A strict-correlation bound on the ground state of four electrons hopping on 7 sites in a row

A finite lattice model has four spin-polarized electrons, at most one per site. The sites are at A 0, B 1, C 2, D 3, E 4, F 5, G 6. The screened pair energy 200 exp(−r/2)/r is rounded to w = 121, 37, 15, 7, 3, 2 at distances r = 1, 2, 3, 4, 5, 6. A uniform field, adding 12 per unit of the first coordinate, gives the rounded site energies v = A 0, B 12, C 24, D 36, E 48, F 60, G 72. With n_i counting the particles on site i, the Hamiltonian is Ĥ = T + Σ v_i n_i + W, where W is the total repulsion and T hops with amplitude −t = −30 along the bonds AB, BC, CD, DE, EF, FG. E₀ is its lowest eigenvalue.

Bounds are rounded outwards (lower ones down, upper ones up). Gaps come from the printed numbers.

The pair energies are
    B   C   D   E   F   G
A 121  37  15   7   3   2
B     121  37  15   7   3
C         121  37  15   7
D             121  37  15
E                 121  37
F                     121

Upper bounds. Without hopping, the best configuration (list of occupied sites) is ACEG, with repulsion 37 + 7 + 2 + 37 + 7 + 37 = 127 and site energy 144, so E₀ ≤ 271. A trial vector from diagonalizing 35 states gives E₀ ≤ 210.45, with ⟨n⟩ = A 0.95, B 0.25, C 0.75, D 0.25, E 0.74, F 0.18, G 0.88. Gaps are relative to the 60.55 that hopping gains.

Lower bounds. For any potential u, Ĥ = (T + Σ (v_i + u_i) n_i) + (W − Σ u_i n_i). The first part describes free fermions, and is at least the sum of its lowest filled levels, which are rounded down here. The second is classical, and is at least its minimum over the 35 configurations.
1. Take u = 0. The filled levels sum to −34.72 − 8.00 + 14.11 + 36.00 = 7.39. The classical minimum is 127, at ACEG. So E₀ ≥ 134.39 (gap 126%).
2. Take u = −v, which leaves bare hopping. The filled levels sum to −55.44 − 42.43 − 22.97 + 0.00 = −120.84. The classical minimum is 127 + 144 = 271, at ACEG. So E₀ ≥ 150.16 (gap 99.57%).
3. Take the mean field of the trial occupations, Σ_{j≠i} w_ij ⟨n_j⟩, rounded and shifted: u = (8, 169, 71, 163, 62, 160, 0). The filled levels sum to 2.64 + 65.05 + 77.41 + 98.78 = 243.88. The classical minimum is 220 − 500 = −280, at ABDF. So E₀ ≥ −36.12 (gap 407%).
4. Maximize over u, which is Kohn–Sham theory with the strictly correlated functional, and round: u = (0, 61, 36, 52, 21, 37, 0). The filled levels sum to −12.64 + 23.33 + 40.48 + 63.14 = 114.31. The classical minimum is 220 − 150 = 70, at ABDF (tied with ACEG and BDFG). So E₀ ≥ 184.31 (gap 43%).

Before u is rounded, mixtures of the free ground states and of the classical minima share one density, A 0.94, B 0.34, C 0.66, D 0.34, E 0.66, F 0.34, G 0.72 (uncertified). The determinant of the filled levels is itself a trial state, with energy at most 219.8. The gap of 26.14 has two sources: the trial vector lies 6.29 above step 4's sum of levels and 19.85 above its classical minimum. Eight of the vector's likeliest configurations are
configuration | repulsion W | Σu | W − Σu above its minimum | probability
ACEG | 37 + 7 + 2 + 37 + 7 + 37 = 127 | 57 | 0 | 0.495
ABEG | 121 + 7 + 2 + 15 + 3 + 37 = 185 | 82 | 33 | 0.102
ACDG | 37 + 15 + 2 + 121 + 7 + 15 = 197 | 88 | 39 | 0.086
ABDG | 121 + 15 + 2 + 37 + 3 + 15 = 193 | 113 | 10 | 0.054
ACEF | 37 + 7 + 3 + 37 + 15 + 121 = 220 | 94 | 56 | 0.053
ACFG | 37 + 3 + 2 + 15 + 7 + 121 = 185 | 73 | 42 | 0.046
ADEG | 15 + 7 + 2 + 121 + 15 + 37 = 197 | 73 | 54 | 0.037
BCEG | 121 + 15 + 3 + 37 + 7 + 37 = 220 | 118 | 32 | 0.029

Changing the hopping, with u optimized anew and each gap relative to that hopping's gain:
t | E₀ ≥, with u = 0 | E₀ ≥, best u | E₀ ≤ | gap
2 | 198.6 | 270.052 | 270.652 | 172%
8 | 193.6 | 258.60 | 265.53 | 127%
20 | 167.0 | 220.36 | 240.32 | 65%
30 | 134.3 | 184.31 | 210.45 | 43%
80 | −57.1 | −5.75 | 29.39 | 15%
200 | −536.9 | −476.15 | −441.88 | 4.8%